Bottom of the lowest band, from local energies, in an orthorhombic lattice with space group Pba2

A particle in the infinite continuum has H = −∇² + V, where

V = −0.2 C₁ + 0.3 C₂ + 0.3 C₃ − 0.3 C₄
C₁ = cos z
C₂ = sin z
C₃ = cos x cos y cos z
C₄ = sin 2x sin y

The coordinates are the phases bᵢ·r of the cell's reciprocal basis, so ∇² = ∂x² + 1.5∂y² + 2∂z², with energies in units of ħ²b₁²/2m. Reciprocal vectors G = (h, j, l) have integer entries, and |G|² = h² + 1.5j² + 2l². Bound the least energy E₀, which is measured from V's mean.

Bounds are rounded outwards (lower ones down, upper ones up). Percentages come from the printed numbers.

Term by term V ≥ −(0.2×1 + 0.3×1 + 0.3×1 + 0.3×1) = −1.1, and subdividing the cell proves V ≥ v = −0.692. To improve on E₀ ≥ −0.692, write H = (∇ + ∇S)†·(∇ + ∇S) + ε, with S real and periodic. Here ε = V + ∇²S − |∇S|² is the local energy of exp(−S). The first term is nonnegative and annihilates exp(−S), so min ε ≤ E₀ ≤ max ε (Barta).

Build S from C₁, C₂, C₃ and C₄. Each symmetrized wave C below has −∇²C = tC, so its coefficient in ∇Cᵢ·∇Cⱼ is that in CᵢCⱼ times (tᵢ + tⱼ − t)/2.

wave | t | size at most
C₁ | 2 | 1
C₂ | 2 | 1
C₃ | 4.5 | 1
C₄ | 5.5 | 1
C₅ = cos x cos y | 2.5 | 1
C₆ = cos 2x | 4 | 1
C₇ = cos 2y | 6 | 1
C₈ = sin 2x sin y cos z | 7.5 | 1
C₉ = sin 2x sin y sin z | 7.5 | 1
C₁₀ = cos 2z | 8 | 1
C₁₁ = sin 2z | 8 | 1
C₁₂ = sin x sin 2y cos z | 9 | 1
C₁₃ = cos 2x cos 2y | 10 | 1
C₁₄ = cos x cos y cos 2z | 10.5 | 1
C₁₅ = cos x cos y sin 2z | 10.5 | 1
C₁₆ = cos 2x cos 2z | 12 | 1
C₁₇ = cos 2y cos 2z | 14 | 1
C₁₈ = cos 4x | 16 | 1
C₁₉ = sin 3x sin 2y cos z | 17 | 1
C₂₀ = cos 2x cos 2y cos 2z | 18 | 1
C₂₁ = cos 4x cos 2y | 22 | 1

C₁² = 1/2 + (1/2) C₁₀, so |∇C₁|² = 1 − C₁₀
C₁C₂ = (1/2) C₁₁, so ∇C₁·∇C₂ = −C₁₁
C₁C₃ = (1/2) C₅ + (1/2) C₁₄, so ∇C₁·∇C₃ = C₅ − C₁₄
C₁C₄ = C₈, so ∇C₁·∇C₄ = 0
C₂² = 1/2 − (1/2) C₁₀, so |∇C₂|² = 1 + C₁₀
C₂C₃ = (1/2) C₁₅, so ∇C₂·∇C₃ = −C₁₅
C₂C₄ = C₉, so ∇C₂·∇C₄ = 0
C₃² = 1/8 + (1/8) C₆ + (1/8) C₇ + (1/8) C₁₀ + (1/8) C₁₃ + (1/8) C₁₆ + (1/8) C₁₇ + (1/8) C₂₀, so |∇C₃|² = 9/16 + (5/16) C₆ + (3/16) C₇ + (1/16) C₁₀ − (1/16) C₁₃ − (3/16) C₁₆ − (5/16) C₁₇ − (9/16) C₂₀
C₃C₄ = (1/4) C₁₂ + (1/4) C₁₉, so ∇C₃·∇C₄ = (1/8) C₁₂ − (7/8) C₁₉
C₄² = 1/4 − (1/4) C₇ − (1/4) C₁₈ + (1/4) C₂₁, so |∇C₄|² = 11/8 − (5/8) C₇ + (5/8) C₁₈ − (11/8) C₂₁

For S = s₁C₁ + s₂C₂ + s₃C₃ + s₄C₄, ε has mean −s₁² − s₂² − 0.5625 s₃² − 1.375 s₄², and its terms include C₁ times −0.2 − 2 s₁, C₂ times 0.3 − 2 s₂, C₃ times 0.3 − 4.5 s₃ and C₄ times −0.3 − 5.5 s₄.

The coefficients −0.1, 0.15, 1/15 and −3/55 would make ∇²S cancel V. Tuned for a term-by-term estimate, S = −0.1 C₁ + 0.15 C₂ + 0.067 C₃ − 0.054 C₄ gives
ε = −0.0390345625 − 0.0015 C₃ − 0.003 C₄ + 0.0134 C₅ − 0.0014028125 C₆ + 0.0009808125 C₇ − 0.0127805625 C₁₀ − 0.03 C₁₁ + 0.0009045 C₁₂ + 0.0002805625 C₁₃ − 0.0134 C₁₄ + 0.0201 C₁₅ + 0.0008416875 C₁₆ + 0.0014028125 C₁₇ − 0.0018225 C₁₈ − 0.0063315 C₁₉ + 0.0025250625 C₂₀ + 0.0040095 C₂₁.
The waves add up to at most 0.11469 in size, so E₀ ≥ −0.1538.

Tuned for the true minimum, S = −0.083 C₁ + 0.13 C₂ + 0.065 C₃ − 0.054 C₄ gives
ε = −0.0301750625 − 0.034 C₁ + 0.04 C₂ + 0.0075 C₃ − 0.003 C₄ + 0.01079 C₅ − 0.0013203125 C₆ + 0.0010303125 C₇ − 0.0102750625 C₁₀ − 0.02158 C₁₁ + 0.0008775 C₁₂ + 0.0002640625 C₁₃ − 0.01079 C₁₄ + 0.0169 C₁₅ + 0.0007921875 C₁₆ + 0.0013203125 C₁₇ − 0.0018225 C₁₈ − 0.0061425 C₁₉ + 0.0023765625 C₂₀ + 0.0040095 C₂₁.
At (0, π/2, 0), ε ≈ −0.0858, and subdivision proves −0.0909 ≤ ε ≤ 0.058 everywhere.

Since min ε is concave in S, it can be maximized numerically, and then proved by subdivision. The listed waves join S in order of their terms' sizes in the last ε above. The shortfall is measured from the upper end of −0.038641 ≤ E₀ ≤ −0.038640, which Ritz's method and a Schur complement give in 466 fully symmetric functions (the ground state is positive, so it has that symmetry).

waves in S | rounded coefficients of C₁, C₂, C₃, C₄ | E₀ ≥ | relative shortfall | time
C₁, C₂, C₃ and C₄ | −0.084, 0.13, 0.066, −0.053 | −0.0889 | 130% | 0.1 s
+ C₁₁, C₁₅ | −0.098, 0.14, 0.065, −0.054 | −0.0616 | 59% | 0.2 s
+ C₅, C₁₀, C₁₄ | −0.099, 0.15, 0.065, −0.054 | −0.0501 | 30% | 0.3 s
+ C₆, C₁₈, C₁₉, C₂₀, C₂₁ | −0.099, 0.15, 0.066, −0.055 | −0.0432 | 12% | 0.5 s
+ C₇, C₈, C₉, C₁₂, C₁₃, C₁₆, C₁₇ | −0.099, 0.15, 0.066, −0.055 | −0.0422 | 9.2% | 0.9 s
+ 21 more from the previous row's ε | −0.099, 0.15, 0.066, −0.055 | −0.03919 | 1.4% | 1.2 s

Add one wave to C₁, C₂, C₃ and C₄ and optimize again, for six of the 17 others. C₅ with a rounded coefficient of 0.0086 gives E₀ ≥ −0.0751 (removing 27% of the shortfall), C₁₁ with −0.0041 gives −0.0636 (50%) and C₁₅ with 0.0025 gives −0.0749 (28%). C₁₀, C₁₄ and C₁₉ each remove little or nothing.

Second-order perturbation theory gives −0.2²×(1/2)/2 − 0.3²×(1/2)/2 − 0.3²×(1/8)/4.5 − 0.3²×(1/4)/5.5 ≈ −0.03909, which is provably too low, by about 1.2% of |E₀|.